The order of the low levels of two electrons on charges 1, 3/2, 3/2 and 3/2 (centred triangle, R = 1.5 bohr)

Two electrons move in the continuum around fixed point charges: X(2), X(3) and X(4) form an equilateral triangle, at a distance R from X(1) at its centre, where R = 1.5. In atomic units Ĥ = h₁ + h₂ + 1/r₁₂, with h = −∇²/2 − 1/r_X(1) − (3/2)/r_X(2) − (3/2)/r_X(3) − (3/2)/r_X(4). Energies omit the Coulomb energy among the centres, 3·(3/2)/1.5 + 3·(9/4)/2.598 ≈ 5.598. The point group is D3h, with X(1) at (0, 0, 0), X(2) at (1.50, 0, 0), X(3) at (−0.75, 1.30, 0) and X(4) at (−0.75, −1.30, 0). Levels are numbered 1¹A₁′, 2¹A₁′, … in each sector. How much of their order can be proved?

Bounds are rounded outwards (lower ones down, upper ones up). Gaps come from the printed numbers.

The states of h below −0.73 are counted by the eigenvalues above 1 of its Birman–Schwinger kernel. Expanding that in 1540 Sturmians, with a bound on the rest, shows that eigenvalue number 29 is at most 0.977, so there are only 28: 6×a₁′ + 6×e′ + 3×a₂″ + 3×e″ + a₂′. Gaussian orbitals |i⟩ approximate those, and 2×a₁′ + e′ + e″ more allow for correlation. Bounds on their residuals prove h ≥ Σ eᵢ|i⟩⟨i| − 0.73(1 − P), where P projects on all 34. These are the main ones used below, with their radius about the centre of charge, their mean inverse distance from each kind of centre (which shows where they sit) and their e:

orbital | √⟨r²⟩ | ⟨1/r_X(1)⟩ | ⟨1/r_X(2)⟩ | e
1a₁′ | 1.26 | 1.18 | 0.73 | −3.483
1e′ | 1.70 | 0.69 | 0.83 | −2.808
2a₁′ | 1.93 | 1.00 | 0.67 | −2.009
1a₂″ | 1.90 | 0.66 | 0.50 | −1.980
2e′ | 2.2 | 0.54 | 0.52 | −1.660
3a₁′ | 2.7 | 0.45 | 0.45 | −1.460
1e″ | 2.6 | 0.46 | 0.43 | −1.398
3e′ | 3.3 | 0.40 | 0.38 | −1.275

Without repulsion a configuration has its bare energy, the sum of its e. A state with an electron outside P is only known to lie above −3.483 − 0.73 = −4.213, a ceiling on every bound from these orbitals. Bazley's projection restores part of the repulsion: by Cauchy–Schwarz, 1/r₁₂ is at least the operator that is (Q r₁₂ Q)⁻¹ on a set Q of configurations and 0 elsewhere, so that replacement lowers every level. Here Q holds all 1156 products, and the true Ĥ in the same space gives upper bounds (29 s). Each gap is relative to the level's distance below the one-electron ion at −3.482.

level | leading configuration (uncertified) | its bare energy | lower | upper | gap
1¹A₁′ | (1a₁′)² 95% | −3.483 − 3.483 = −6.966 | −6.282 | −6.250 | 1.2%
1³E′ | 1a₁′ 1e′ 99% | −3.483 − 2.808 = −6.291 | −5.820 | −5.806 | 0.60%
1¹E′ | 1a₁′ 1e′ 87% | −3.483 − 2.808 = −6.291 | −5.641 | −5.598 | 2.0%
1³A₂′ | (1e′)² 99% | −2.808 − 2.808 = −5.616 | −5.204 | −5.192 | 0.70%
2¹E′ | (1e′)² 78% | −2.808 − 2.808 = −5.616 | −5.052 | −4.999 | 3.5%
2¹A₁′ | (1e′)² 55% | −2.808 − 2.808 = −5.616 | −5.007 | −4.943 | 4.4%
1³A₁′ | 1a₁′ 2a₁′ 97% | −3.483 − 2.009 = −5.492 | −5.004 | −4.980 | 1.6%
1³A₂″ | 1a₁′ 1a₂″ 97% | −3.483 − 1.980 = −5.463 | −4.993 | −4.973 | 1.3%
1¹A₂″ | 1a₁′ 1a₂″ 93% | −3.483 − 1.980 = −5.463 | −4.918 | −4.876 | 3.0%
3¹A₁′ | 1a₁′ 2a₁′ 47% | −3.483 − 2.009 = −5.492 | −4.770 | −4.708 | 5.1%
2³E′ | 1a₁′ 2e′ 96% | −3.483 − 1.660 = −5.143 | −4.705 | −4.687 | 1.5%
3¹E′ | 1a₁′ 2e′ 86% | −3.483 − 1.660 = −5.143 | −4.667 | −4.634 | 2.9%
2³A₁′ | 1a₁′ 3a₁′ 95% | −3.483 − 1.460 = −4.943 | −4.564 | −4.547 | 1.6%
4¹A₁′ | 1a₁′ 3a₁′ 79% | −3.483 − 1.460 = −4.943 | −4.541 | −4.502 | 3.8%
1¹E″ | 1a₁′ 1e″ 81% | −3.483 − 1.398 = −4.881 | −4.505 | −4.492 | 1.3%
1³E″ | 1a₁′ 1e″ 93% | −3.483 − 1.398 = −4.881 | −4.494 | −4.479 | 1.5%
3³E′ | 1a₁′ 3e′ 94% | −3.483 − 1.275 = −4.758 | −4.438 | −4.420 | 1.9%
4¹E′ | 1a₁′ 3e′ 85% | −3.483 − 1.275 = −4.758 | −4.427 | −4.396 | 3.4%
4³E′ | 1e′ 2a₁′ 96% | −2.808 − 2.009 = −4.817 | −4.378 | −4.348 | 3.5%
2³E″ | 1e′ 1a₂″ 93% | −2.808 − 1.980 = −4.788 | −4.341 | −4.323 | 2.1%

The same calculation puts every other level at −4.305 or above, so exactly 5·1 + 5·2 + 4·3 + 6·6 = 63 states lie lower, counting each level's spin and spatial degeneracy. The proved order is 1¹A₁′ < 1³E′ < 1¹E′ < 1³A₂′ < {2¹E′, 2¹A₁′, 1³A₁′, 1³A₂″} < 1¹A₂″ < 3¹A₁′ < 2³E′ < 3¹E′ < 2³A₁′ < {4¹A₁′, 1¹E″, 1³E″} < {3³E′, 4¹E′} < 4³E′ < 2³E″, with chains of overlapping enclosures in braces. Within braces, 2¹E′ lies below 1³A₂″; 4¹A₁′ lies below 1³E″. Repulsion puts 4¹E′ below 4³E′, although 1a₁′ 3e′ starts 0.059 above 1e′ 2a₁′.

Separate Temple–Lehmann bounds with correlated Gaussians narrow 1¹A₁′ to [−6.2550201, −6.2549973], 1³E′ to [−5.8078256, −5.8077579], 1¹E′ to [−5.606693, −5.606492], 2¹A₁′ to [−4.9588, −4.9551], 3¹A₁′ to [−4.7250, −4.7195] and 4¹A₁′ to [−4.529, −4.512]. That sharpens the order to 1¹A₁′ < 1³E′ < 1¹E′ < 1³A₂′ < {2¹E′, 1³A₁′, 1³A₂″} < 2¹A₁′ < 1¹A₂″ < 3¹A₁′ < 2³E′ < 3¹E′ < 2³A₁′ < 4¹A₁′ < {1¹E″, 1³E″} < {3³E′, 4¹E′} < 4³E′ < 2³E″. Within braces, 2¹E′ lies below 1³A₂″.

Where one configuration makes up at least half of both a triplet and a singlet of the same symmetry, the best of these enclosures test Hund's rule. The means are those of the pure configuration in each spin:

configuration | levels | ⟨r₁₂⟩ | ⟨1/r₁₂⟩ | singlet − triplet | lower level
1a₁′ 1e′ | 1³E′, 1¹E′ | 2.27, 1.64 | 0.498, 0.811 | [0.2010649, 0.2013336] | triplet
1a₁′ 1a₂″ | 1³A₂″, 1¹A₂″ | 2.27, 1.98 | 0.510, 0.647 | [0.055, 0.117] | triplet
1a₁′ 2e′ | 2³E′, 3¹E′ | 2.42, 2.35 | 0.480, 0.554 | [0.020, 0.071] | triplet
1a₁′ 3a₁′ | 2³A₁′, 4¹A₁′ | 2.80, 2.77 | 0.413, 0.450 | [0.018, 0.052] | triplet
1a₁′ 1e″ | 1³E″, 1¹E″ | 2.70, 2.68 | 0.430, 0.462 | [−0.026, 0.002] | undecided
1a₁′ 3e′ | 3³E′, 4¹E′ | 3.35, 3.33 | 0.356, 0.400 | [−0.007, 0.042] | undecided